Two coupled potential curves

(a) A particle on the line with two internal states has H = −d²/dx² + [[V₁, C], [C, V₂]] (ħ²/2m = 1), with V₁ = x² + 2x, V₂ = 9x² − x + 2 and C = 2. Enclose its lowest energy E₀.
(b) As in (a), with V₂ = 9x² − 2x + 2.

Bounds are rounded outwards (lower ones down, upper ones up). Gaps and percentages come from the rounded numbers as printed.

(a) Each channel obeys −d²/dx² ≥ W′ − W² with a W of its own. So with Uᵢ = Vᵢ + Wᵢ′ − Wᵢ², H ≥ E if U₁ > E and (U₁ − E)(U₂ − E) ≥ C² everywhere.

The uncoupled oscillators' W₁ = x + 1 and W₂ = 3x − 1/6 give the constants 0 and 179/36, so E₀ ≥ 179/72 − √((179/72)² + 4) > −0.705.

Take W₁ = 11x/12 + 3/4 and W₂ = 5x/2 + 1/2, and E = −1/2. Then
  U₁ − E = 23x²/144 + 5x/8 + 41/48 = (23/144)(x + 45/23)² + 67/276
  U₂ − E = 11x²/4 − 7x/2 + 19/4
  (U₁ − E)(U₂ − E) − C² = 253x⁴/576 + 167x³/144 + 265x²/288 − x/48 + 11/192 = (253/576)x²(x + 334/253)² + (1/528)(x − 11/2)² + 11129x²/72864
so E₀ ≥ −1/2 = −0.5.

Upper bound. Put exp(−a(x − bᵢ)²/2) in channel i, with overlap exp(−a(b₁ − b₂)²/4). For a = 5/4, b₁ = −3/4 and b₂ = −1/4, the channels' energies are 5/8 + 2/5 − 15/16 = 7/80 and 5/8 + 18/5 + 45/16 = 563/80, and their coupling is 2e^(−5/64). So E₀ ≤ 57/16 − √((139/40)² + 4e^(−5/32)) < −0.374.

So −0.500 ≤ E₀ ≤ −0.374, a gap of 13% of the height above the lower adiabatic curve's minimum (0.961). Numerically (uncertified) E₀ ≈ −0.4416. On the same scale the lower bounds −0.705 and −0.500 miss it by 27% and 6.1%, and the upper by 7.0%.

(b) The uncoupled oscillators' W₁ = x + 1 and W₂ = 3x − 1/3 give the constants 0 and 44/9, so E₀ ≥ 22/9 − √((22/9)² + 4) = 22/9 − 2√202/9 > −0.714.

Take W₁ = 9x/10 + 3/4 and W₂ = 5x/2 + 7/20, and E = −1/2. Then
  U₁ − E = 19x²/100 + 13x/20 + 67/80 = (19/100)(x + 65/38)² + 107/380
  U₂ − E = 11x²/4 − 15x/4 + 1951/400
  (U₁ − E)(U₂ − E) − C² = 209x⁴/400 + 43x³/40 + 15847x²/20000 + 119x/4000 + 2717/32000 = (209/400)(x² + 215x/209 + 1/20)² + (9/5225)(x − 209/30)² + 24224x²/130625
so E₀ ≥ −1/2 = −0.5.

For a = 1, b₁ = −1 and b₂ = −1/4, the channels' energies are 1/2 + 1/2 − 1 = 0 and 1/2 + 9/2 + 49/16 = 129/16, and their coupling is 2e^(−9/64). So E₀ ≤ 129/32 − √((129/32)² + 4e^(−9/32)) < −0.358.

So −0.500 ≤ E₀ ≤ −0.358, a gap of 15% of the height above the lower adiabatic curve's minimum (0.927). Numerically (uncertified) E₀ ≈ −0.4285. On the same scale the lower bounds −0.714 and −0.500 miss it by 31% and 7.7%, and the upper by 7.6%.